Stability against breakup of charges (−2, −1, −3, +6) of masses (5, 3, 2, 1)

Four point charges move in continuous three-dimensional space, with H = Σ pᵢ²/2mᵢ + Σᵢ<ⱼ qᵢqⱼ/rᵢⱼ and ħ = 1. Particles 1 to 4 have charges −2, −1, −3, +6 and masses 5, 3, 2, 1. E is the bottom of the spectrum, at zero total momentum. Labels such as 14 name groups of particles. Is there a bound state, and by how much?

All bounds are rounded outwards (lower ones down, upper ones up). Percentages come from the printed numbers and, except the first trial function's, are rounded down.

By the HVZ theorem the continuum starts at the lowest breakup into two fragments. A trial energy proves binding only against lower bounds on those. A fragment with no attraction counts as 0, and a pair with attraction −g/r and ν = 1/mᵢ + 1/mⱼ has −g²/(2ν). Triples are bounded below by a verified local energy (Barta) or by their pairs. Upper bounds come from Gaussians or from their own breakups. Rounded outwards:
14: g = 12, ν = 1.2, energy −60
24: g = 6, ν = 4/3, energy −13.5
34: g = 18, ν = 1.5, energy −108
124: [−72.036, −71.800], at least 19% below its pair 14
134: [−140.661, −140.372], at least 29% below its pair 34
234: [−114.601, −114.363], at least 5.8% below its pair 34

The breakups are:
fragments | their charges | energy
134 + 2 | +1, −1 | [−140.661, −140.372]
234 + 1 | +2, −2 | [−114.601, −114.363]
12 + 34 | −3, +3 | −108
124 + 3 | +3, −3 | [−72.036, −71.800]
14 + 23 | +4, −4 | −60
13 + 24 | −5, +5 | −13.5
123 + 4 | −6, +6 | 0
The lowest is 134 + 2. If the lowest breakup has oppositely charged fragments, their 1/r tail binds them. Here every breakup is of that type. So the system is bound whatever a trial function gives.

A first trial function is exp(−Σ aᵢⱼrᵢⱼ²), with a₁₄ = 13, a₂₄ = 0.18, a₃₄ = 37 and the rest zero. Its kinetic energy is (3/2)Σaν ≈ (3/2)(13 × 1.2 + 0.18 × 4/3 + 37 × 1.5) ≈ 107.0. Each ⟨1/r⟩ is √(8/(πΩ)), where Ω is the pair's resistance in a network of conductances aᵢⱼ: Ω₁₂ = 5.632, Ω₁₃ = 0.1040, Ω₁₄ = 0.07692, Ω₂₃ = 5.583, Ω₂₄ = 5.556, Ω₃₄ = 0.02703. The potential energy is 2 × 0.6724 + 6 × 4.948 − 12 × 5.754 + 3 × 0.6754 − 6 × 0.6770 − 18 × 9.706 ≈ −214.8. The total, about −107.8, is 23% short of −140.661.

Sums of such Gaussians, with every aᵢⱼ locally optimized as a random search adds terms, under a growing cap on their widths, give in ball arithmetic the upper bounds U. Margins are relative, and rounded down.
Gaussians | U | margin below −140.661 | below −140.372 (no proof) | seconds
1 | −116.6 | −17.2% | −17.0% | 0.03
3 | −135.9 | −3.39% | −3.19% | 0.08
8 | −140.6 | −0.0434% | 0.162% | 0.3
20 | −141.360 | 0.496% | 0.703% | 0.9
60 | −141.565 | 0.642% | 0.849% | 2.4
200 | −141.587 | 0.658% | 0.865% | 10

U first passes −140.661 with 20 Gaussians. The system is bound, by at least 0.926. A separate splitting of H into triples gives E ≥ −143.52, so the binding energy is at most 3.15.

In the last trial state (⟨1/r⟩ is rounded so as to raise the energy, and ⟨r⟩ is uncertified):
pairs | qᵢqⱼ | ⟨1/r⟩ | ⟨r⟩ | ⟨r⟩ of the pair alone
12 | +2 | 2.2878 | 0.637 | –
13 | +6 | 7.1688 | 0.181 | –
14 | −12 | 9.4421 | 0.158 | 0.150
23 | +3 | 2.2928 | 0.642 | –
24 | −6 | 2.3859 | 0.638 | 0.333
34 | −18 | 11.667 | 0.129 | 0.125